Heisenberg triangular-lattice fragment of six spins with a uniform cavity mode

With Pauli matrices X, Y, Z, and no cut-off on the quanta, whose energy is the unit,
H = h + a†a + gV(a + a†), g = 0.4,
h = 0.25(X₁ + X₂ + X₃ + X₄ + X₅ + X₆) + 0.25(X₁X₂ + Y₁Y₂ + Z₁Z₂ + X₂X₃ + Y₂Y₃ + Z₂Z₃ + X₂X₅ + Y₂Y₅ + Z₂Z₅ + X₂X₆ + Y₂Y₆ + Z₂Z₆ + X₃X₄ + Y₃Y₄ + Z₃Z₄ + X₃X₅ + Y₃Y₅ + Z₃Z₅ + X₃X₆ + Y₃Y₆ + Z₃Z₆ + X₄X₅ + Y₄Y₅ + Z₄Z₅),
V = Z₁ + Z₂ + Z₃ + Z₄ + Z₅ + Z₆.
Enclose the lowest energy E.

Bounds are rounded outwards (lower ones down, upper ones up). Gaps come from the printed numbers.

h has the lowest level −2.639. With |A|² = A†A, dropping |a + gV|² leaves h − 0.16V² ≥ −3.878, where
V² = 6 + 2(Z₁Z₂ + Z₁Z₃ + Z₁Z₄ + Z₁Z₅ + Z₁Z₆ + Z₂Z₃ + Z₂Z₄ + Z₂Z₅ + Z₂Z₆ + Z₃Z₄ + Z₃Z₅ + Z₃Z₆ + Z₄Z₅ + Z₄Z₆ + Z₅Z₆).
The bound ignores the commutators
C = [h, V] = −0.5i(Y₁ + Y₂ + Y₃ + Y₄ + Y₅ + Y₆),
D = [V, C] = −X₁ − X₂ − X₃ − X₄ − X₅ − X₆,
C†C = 1.5 + 0.5(Y₁Y₂ + Y₁Y₃ + Y₁Y₄ + Y₁Y₅ + Y₁Y₆ + Y₂Y₃ + Y₂Y₄ + Y₂Y₅ + Y₂Y₆ + Y₃Y₄ + Y₃Y₅ + Y₃Y₆ + Y₄Y₅ + Y₄Y₆ + Y₅Y₆).

Eigenstates have ⟨[H, Va]⟩ = ⟨(C − V)a − gV²⟩ = 0. Adding cg times this and its adjoint turns the square into |a + g(1 − c)V − gcC|², and leaves h − g²[(1 + c²)V² − c(1 − c)D + c²C†C]. Its lowest level, a lower bound on E for any c, is at least −3.877 at c = 0.01, −3.877 at 0.02 and −3.879 at 0.03 (near the best of eleven values tried, 20 ms in all). For c = 0.01 the operator is
h − 0.160016V² + 0.001584D − 0.000016C†C = −0.96012 + 0.248416(X₁ + X₂ + X₃ + X₄ + X₅ + X₆) + 0.25(X₁X₂ + X₂X₃ + X₂X₅ + X₂X₆ + X₃X₄ + X₃X₅ + X₃X₆ + X₄X₅) + 0.249992(Y₁Y₂ + Y₂Y₃ + Y₂Y₅ + Y₂Y₆ + Y₃Y₄ + Y₃Y₅ + Y₃Y₆ + Y₄Y₅) − 0.070032(Z₁Z₂ + Z₂Z₃ + Z₂Z₅ + Z₂Z₆ + Z₃Z₄ + Z₃Z₅ + Z₃Z₆ + Z₄Z₅) − 0.000008(Y₁Y₃ + Y₁Y₄ + Y₁Y₅ + Y₁Y₆ + Y₂Y₄ + Y₄Y₆ + Y₅Y₆) − 0.320032(Z₁Z₃ + Z₁Z₄ + Z₁Z₅ + Z₁Z₆ + Z₂Z₄ + Z₄Z₆ + Z₅Z₆).

The adiabatic bound works with the coordinate q = (a + a†)/2 instead. The zero-point energy of an oscillator of frequency κ gives a†a ≥ (1 − κ²)q² − (1 − κ)/2, and what is left can be minimized at each q. The lowest level of h + 0.8qV is concave in q, so it lies above its chords, and its slope is at most 4.8 in size. At q = 0, ±0.4, …, ±2.8 it is at least −2.64, −2.952, −3.514, −4.62, −5.869, −7.717, −9.618, −11.524. With κ = 0.05 the worst piece is 1.788 − 4.7525q + 0.9975q² − 0.475, at q ≈ 2.382, so E ≥ −4.348. A finer and wider grid gives −4.347 at κ = 0.05, and a coherent state at q = 2.4 gives E ≤ −3.857.

Ritz gives −2.858 with 1 quantum, −2.936 with 2, −3.124 with 4, −3.616 with 8 and −3.86065 with 16. From below, E ≥ x if every 64×64 pivot Fₙ = h + n − x − (n + 1)g²VFₙ₊₁⁻¹V is positive, where a completed square shows Fₙ ≥ n/2 for large n. With that and Ritz at 33 quanta, E is in [−3.8613436, −3.8613435] (0.2 s). Relative to the shift from h's level (≈ 1.22) the gaps are 1.4% (square), 1.3% (commutator) and 40% (adiabatic).

uncertified means | h | V² | D | C†C
lowest level at c = 0 | 1.76 | 35.26 | 0.94 | 1.47
at c = 0.01 | 1.77 | 35.27 | 0.94 | 1.47
Ritz state, with ⟨a†a⟩ ≈ 5.7 | 1.80 | 35.43 | 0.81 | 1.50

As g varies, with the lower bounds on the left:
g | square | commutator (c) | adiabatic (κ) | E | coherent state
0.1 | −2.660 | −2.658 (0.2) | −2.680 (0.92) | [−2.653, −2.652] | −2.639
0.2 | −2.726 | −2.718 (0.2) | −2.801 (0.75) | [−2.699, −2.698] | −2.639
0.3 | −2.851 | −2.835 (0.2) | −3.000 (0.5) | [−2.793, −2.792] | −2.672
0.4 | −3.878 | −3.877 (0.01) | −4.347 (0.05) | [−3.862, −3.861] | −3.857
0.6 | −11.013 | −11.012 (0.01) | −11.504 (0) | [−11.005, −11.004] | −10.994
0.8 | −21.070 | −21.070 (0) | −21.565 (0) | [−21.065, −21.064] | −21.062